Lattice gas on the oblique lattice, with a hard core, V₃, V₄ and V₅

The infinite oblique lattice consists of the integer points (x, y), with metric R² = 3x² + 2xy + 4y². Each site has an occupation n = 0 or 1, and H = Σ V nᵢnⱼ, counting each pair once, with couplings labelled by symmetry class. No two particles may form a pair of class 1 or 2.

class | R² | example | pairs per site
1 | 3 | (0,0) to (1,0) | 1
2 | 4 | (0,0) to (0,1) | 1
3 | 5 | (1,0) to (0,1) | 1
4 | 9 | (0,0) to (1,1) | 1
5 | 12 | (2,0) to (0,1), no site at its midpoint | 1

Bound the least energy per site E₀ at each density θ from 0 to close packing, for (V₃, V₄, V₅) = (−10, 6, 5), (10, 5, −4), (4, −1, 1) and (3, 1, 1).

With spatial averages θ = ⟨n⟩ and P = ⟨nᵢnⱼ⟩, the energy per site is E = V₃P₃ + V₄P₄ + V₅P₅. An inequality that holds in every state of a small cluster can be averaged over all the cluster's symmetry images. That makes it a linear constraint on these moments in any configuration, periodic or not. Below, a, b, c, … are the values on a cluster's sites, in order, and brackets give the classes of their pairs. Coexisting domains of two structures attain the chord between their points (θ, E). Kanamori's method proves a chord to be E₀ by writing E minus the chord as a sum of nonnegative terms.

For (−10, 6, 5), E = −10P₃ + 6P₄ + 5P₅. A search of periodic cells suggests these structures, with moments (θ, P₃, P₄, P₅):
I: the empty lattice; (0, 0, 0, 0); E = 0
II: particles only where x + y ≡ 0 mod 3 (3-site cell); (1/3, 1/3, 0, 0); E = −10/3
III: particles only where x + y ≡ 0 mod 2 (2-site cell); (1/2, 1/2, 1/2, 0); E = −2

On the triangle a (1,0), b (2,0), c (0,1) [ab excluded; ac in class 3; bc in 5], the integer N = a+b−c has ⟨N⟩ = θ and ⟨N²⟩ = 3θ − 2P₃ − 2P₅, so N(N−1) ≥ 0 gives L₁ = θ − P₃ − P₅ ≥ 0.
Chord I–II is exact, as E + 10θ = 10L₁ + 6P₄ + 15P₅ ≥ 0.
On the triangle a (0,0), b (1,0), c (1,1) [ab, bc excluded; ac in 4], (a+b+c−1)(a+b+c−2) ≥ 0 gives L₂ = 1 − 3θ + P₄ ≥ 0.
Chord II–III is exact, as E − (8θ − 6) = 10L₁ + 6L₂ + 15P₅ ≥ 0.
On (0,0), (1,1) [in class 4], L₃ = ⟨b(1−a)⟩ = θ − P₄ ≥ 0.
Also 1/2 − θ = (1/2)L₂ + (1/2)L₃, so III is close-packed.

So at chemical potential μ the ground state has θ = 1/3 for −10 < μ < 8. A linear program at fixed θ also bounds E₀, starting from the range that the one-site moment leaves each term alone (Fréchet's inequalities). The table gives its bound at the θ of II and III as larger clusters are admitted, and the worst gap there, relative to |E| = 10/3 of II.

θ | 1/3 | 1/2 | gap
each term alone (Fréchet) | −10/3 | −5 | 90%
plus L on ≤ 3 sites | −10/3 | −2 | 0

For (10, 5, −4), E = 10P₃ + 5P₄ − 4P₅. The candidates are:
I: θ = 0, E = 0
IV: particles only where x + 2y ≡ 0 mod 4 (4-site cell); (1/4, 0, 0, 1/4); E = −1
V: particles only where x − y ≡ 0 mod 3 (3-site cell); (1/3, 0, 1/3, 1/3); E = 1/3
III: θ = 1/2, E = 15/2

Chord I–IV is exact, as E + 4θ = 4L₁ + 14P₃ + 5P₄ ≥ 0.
On the parallelogram a (0,0), b (1,0), c (0,1), d (1,1) [ab, ac, bd, cd excluded; bc in 3; ad in 4], N = a+b+c+d has ⟨N⟩ = 4θ and ⟨N²⟩ = 4θ + 2P₃ + 2P₄, so (N−1)(N−2) ≥ 0 gives L₄ = 1 − 4θ + P₃ + P₄ ≥ 0.
Chord IV–V is exact, as E − (16θ − 5) = 4L₁ + 5L₄ + 9P₃ ≥ 0.
Chord V–III is exact, as E − (43θ − 14) = 4L₁ + 9L₃ + 14L₄ ≥ 0.
So θ = 1/4 for −4 < μ < 16 and θ = 1/3 for 16 < μ < 43. At θ = 1/2 the linear program's bound, with Fréchet's inequalities always kept, drops from 15/2 to 11/2 without L₁ and 1/2 without L₄. No other single L matters there.

For (4, −1, 1), E = 4P₃ − P₄ + P₅. The candidates are:
I: θ = 0, E = 0
VI: particles only where x − y ≡ 0 mod 4 (4-site cell); (1/4, 0, 1/4, 0); E = −1/4
V: θ = 1/3, E = 0
III: θ = 1/2, E = 3/2

Chord I–VI is exact, as E + θ = L₃ + 4P₃ + P₅ ≥ 0.
On the parallelogram a (0,0), b (1,0), c (−1,1), d (0,1) [ab, ad, cd excluded; ac, bd in 3; bc in 5], N = a+b+c+d has ⟨N⟩ = 4θ and ⟨N²⟩ = 4θ + 4P₃ + 2P₅, so (N−1)(N−2) ≥ 0 gives L₅ = 1 − 4θ + 2P₃ + P₅ ≥ 0.
Chord VI–V is exact, as E − (3θ − 1) = L₃ + L₅ + 2P₃ ≥ 0.
Chord V–III is exact, as E − (9θ − 3) = 2L₁ + L₃ + 3L₅ ≥ 0.
So θ = 1/4 for −1 < μ < 3 and θ = 1/3 for 3 < μ < 9.

For (3, 1, 1), E = 3P₃ + P₄ + P₅. The candidates are:
I: θ = 0, E = 0
VII: particles only where 2x + y ≡ 0 mod 4 (4-site cell); (1/4, 0, 0, 0); E = 0
III: θ = 1/2, E = 2

Chord I–VII is exact, as E = 3P₃ + P₄ + P₅ ≥ 0.
Chord VII–III is exact, as E − (8θ − 2) = L₄ + L₅ ≥ 0.
So θ = 1/4 for 0 < μ < 8.

The searches whose results were kept took under 0.01 s, with candidate clusters and inequalities already listed.